Six s and d bosons between the U(5), O(6) and SU(3) limits: the lowest L = 0 level

In the interacting boson model of a nucleus, six bosons occupy one s and five d states. With n_d the number of d bosons, d̃_m = (−1)^m d_(−m) and T_k = [d† × d̃] coupled to rank k,
H = 30 n_d − Q·Q − 2 T₃·T₃, Q = d†s + s†d̃ − 0.8 (√7/2) T₂,
in units of the quadrupole strength. Bound E, the lowest energy with angular momentum L = 0.

After allowing for any numerical error, bounds are rounded outwards (lower ones down, upper ones up), and gaps come from the printed numbers. In the pair matrices, diagonal elements are rounded down, and the others away from zero.

Q = 0.2 Q′ + 0.8 Q″ mixes generators of O(6) and SU(3), so Q·Q = 0.2 Q′·Q′ + 0.8 Q″·Q″ − 0.28 T₂·T₂. In the labels σ of O(6) and τ of O(5), Q′·Q′ = σ(σ + 4) − τ(τ + 3), while Q″·Q″ = C/2 − 3L(L + 1)/8 with the SU(3) Casimir C = λ² + μ² + λμ + 3λ + 3μ, and T₂·T₂ = [4n_d(n_d + 5) − 4τ(τ + 3) + L(L + 1)]/14. Also T₃·T₃ = τ(τ + 3)/2 − L(L + 1)/10. So at L = 0, H = f − 0.2 σ(σ + 4) − 0.4 C, with f = 30.4 n_d + 0.08 n_d² − 0.88 τ(τ + 3), and E is at least the sum of the parts' minima. This L allows τ = 0, 3, 6 with n_d = τ, τ + 2, …, and f is least at n_d = 0, τ = 0. With σ ≤ 6 and C ≤ 12·15 (at λ = 12, μ = 0), E ≥ 0 − 12 − 72 ≥ −84.00. The first two parts both conserve τ, and together are tridiagonal in n_d, since σ(σ + 4) = 6·10 − P†P with P = d̃·d̃ − s². At τ = 0 the diagonal is (−6, 53.52, 116.88, 184.08) and the off-diagonal −0.2·(√300, √336, √108), with no eigenvalue below −6.21. Next, τ = 3 has none below 65.19 and τ = 6 none below 125.76. So E ≥ −6.21 − 72 ≥ −78.21.

H is also a sum over 15 pairs, once one-body terms are shared among 5 partners. On the pair states (s², d²) of spin 0, (sd, d²) of spin 2 and d² of spin 4, the pair Hamiltonian, rounded so that its lowest eigenvalues can only fall, is [−2, −4.4722; −4.4722, 13.392], [2.016, 2.9934; 2.9934, 7.312] and 8.992, with lowest eigenvalues ≥ −3.2051, 0.6674 and 8.992. So E ≥ 15·(−3.2051) ≥ −48.08. Fixing ⟨L·L⟩ = 0 gives −41.13. That optimum is no state, since its unrounded moments give ⟨T₃·T₃⟩ ≈ −0.60.

Squares of one-body operators can't be negative, so they can be subtracted from H first, as can any multiple of L·L, which vanishes in this sector. The best choice, rounded, is O₁†·O₁ + 0.986 L·L, with O₁ = −0.31 d†s + 1.49 s†d̃ + 0.41 (√7/2) T₂. The pair matrices become [−2.1922, −2.4065; −2.4065, 21.2635], [−2.0824, 2.0883; 2.0883, 9.9819] and −2.4363, with lowest eigenvalues ≥ −2.4366, −2.4337 and −2.4363. So E ≥ 15·(−2.4366) ≥ −36.55. Unrounded, the bound is −36.55. Reoptimized, it falls to −39.03 without the squares of rank 2, while any other one kind can be left out to these digits.

The lowest L = 0 states of the three symmetry limits, and diagonalization (48 states), give upper bounds. The relaxations' moments are uncertified.
source | bound on E | ⟨n_d⟩ | ⟨n_d²⟩ | ⟨Q·Q⟩ | ⟨T₃·T₃⟩
U(5) vibrator | ≤ −29.99 | 0 | 0 | 30.00 | 0
O(6) γ-soft rotor | ≤ −1.19 | 2.14 | 6.43 | 65.49 | 0.00
SU(3) rotor | ≤ 23.01 | 3.64 | 14.81 | 79.62 | 3.23
diagonalization | ≤ −36.39 | 0.28 | 0.61 | 44.55 | 0.06
with squares (40 ms) | ≥ −36.55 | 0.29 | 0.67 | 45.23 | 0.07
pairs and L·L (20 ms) | ≥ −41.13 | 0.30 | 1.81 | 51.37 | −0.60
So −36.55 ≤ E ≤ −36.39. Relative to the quadrupole energy 44.55, the gaps are 107% for the separate Casimirs, 94% for the tridiagonal bound, 11% for pairs with ⟨L·L⟩ fixed and 0.36% with squares.

Two lower bounds and the upper bound, for even L up to 8:
L | tridiagonal | with squares | E ≤
0 | −78.21 | −36.55 | −36.39
2 | −50.11 | −30.53 | −18.06
4 | −19.02 | −16.25 | 4.00
6 | 15.03 | 6.66 | 30.27
8 | 52.04 | 40.10 | 60.79
E(2) − E(0) lies between 5.86 and 18.49, and the ratio [E(4) − E(0)]/[E(2) − E(0)] between 1.09 and 6.90.